A spin-6 Bose gas with collision energies 0, 1, 1, 3, 7, 1, 8: bounds for all particle numbers

N bosons of spin f = 6 share one spatial mode, so each has 13 states. With n_F the number of pairs of total spin F = 0, 2, 4, 6, 8, 10, 12,
H = n₂ + n₄ + 3 n₆ + 7 n₈ + n₁₀ + 8 n₁₂.
Bound the ground-state energy E_N for every N, and the energy per pair e = lim 2E_N/N².

Bounds are rounded outwards (lower ones down, upper ones up). Pair fractions are rounded to sum to 1.

The energy per pair is linear in the fractions x_F of pairs with each F, and any condensate bounds it from above. In one Zeeman state the x_F are squared Clebsch–Gordan coefficients, and the energies are about 8 for |6⟩, 4.652 for |5⟩, 5.900 for |4⟩, 5.120 for |3⟩, 4.490 for |2⟩, 4.270 for |1⟩ and 4.131 for |0⟩. The lowest has x = (1/13, 14/143, 252/2431, 400/3553, 350/2717, 15876/96577, 30492/96577). Among all superpositions of two Zeeman states, the following have the two lowest interior minima. The state √p |5⟩ + √(1 − p) |0⟩ has at most (107/23) p² + 4.1313 (1 − p)² + 4.5999 p(1 − p), which is at most 3.330 at p = 0.438. The state √p |3⟩ + √(1 − p) |−3⟩ has at most 5.1200 p² + 5.1200 (1 − p)² + 3.4621 p(1 − p), which is at most 3.426 at p = 1/2. Varying all 13 amplitudes gives e ≤ 2.880, with x ≈ (0.0769, 0, 0, 0.3746, 0, 0.3760, 0.1725).

For k = 1, …, 12, the rank-k multipole's square, N + 2 Σ R_k(F) n_F with the 6j symbol R_k(F) = 13{6 6 F; 6 6 k}, isn't negative. So G_k = Σ R_k(F) x_F ≥ −1/(N − 1), which tends to 0. Minimizing over the x_F under such conditions bounds e from below. Start from e ≥ 0 at x₀ = 1, and each time impose the violated one that gains most. Only the closest runners-up are named, and bounds come from the unrounded minima.
1. G₃ = (−308 x₀ − 184 x₂ + 19 x₄ + 140 x₆ + 58 x₈ − 132 x₁₀ + 121 x₁₂)/308 is −1 there. Imposing G₃ ≥ 0 gives e ≥ 0.941, at x₀ = 19/327 and x₄ = 308/327. In its place, G₁ (which was −1.0) would give 0.763, G₇ (which was −1.0) would give 0.743 and G₅ (which was −1.0) would give 0.692.
2. G₁ = (−42 x₀ − 39 x₂ − 32 x₄ − 21 x₆ − 6 x₈ + 13 x₁₀ + 36 x₁₂)/42 is −0.776 there. Imposing G₁ ≥ 0 gives e ≥ 2.299, at x₆ = 275/646, x₁₀ = 399/782 and x₁₂ = 28/437. In its place, G₄ (which was −0.29) would give 1.716, G₉ (which was −0.39) would give 1.531 and G₆ (which was −0.19) would give 1.227.
3. G₄ = (47124 x₀ + 17136 x₂ − 17297 x₄ − 12600 x₆ + 16542 x₈ − 1584 x₁₀ + 9801 x₁₂)/47124 is −2/17 there. Imposing G₄ ≥ 0 gives e ≥ 2.879, at x₀ ≈ 0.077, x₆ ≈ 0.375, x₁₀ ≈ 0.376 and x₁₂ ≈ 0.172. In its place, G₂ (which was −0.20) would give 2.577.
All 12 now hold. As Σ x_F = 1,
x₂ + x₄ + 3 x₆ + 7 x₈ + x₁₀ + 8 x₁₂ = 278126/96577 + (540564/96577) G₃ + (213630/96577) G₁ + (28004/5681) G₄ + (987024/572033) x₂ + (454387/357903) x₄ + (92355/55913) x₈,
so for every N, (278126/96577) N(N − 1) − (1230262/96577) N ≤ 2E_N ≤ 2.880 N(N − 1).

Before rounding, the two sides agree within 10⁻⁵, so no condensate beats the best one found by more than that, while the mean over all pair states is 393/91. Unrounded, the best condensate has, for k ≤ 8, G₁ ≈ 0, G₂ ≈ 0, G₃ ≈ 0, G₄ ≈ 0, G₅ ≈ 0, G₆ ≈ 0.37, G₇ ≈ 0, G₈ ≈ 0.

At finite N, the bounds on E_N are:
N | ≥ (same certificate) | ≥ (linear program at this N) | ≤ (diagonalization) | ≤ (condensate)
4 | −8.2 | 4.9 | 10.6 | 17.3
5 | −3.1 | 9.3 | 18.7 | 28.8
6 | 4.9 | 14.9 | 32.3 | 43.2
8 | 29.6 | 38.5 | 66.3 | 80.7
9 | 46.3 | 54.8 | 88.8 | 103.7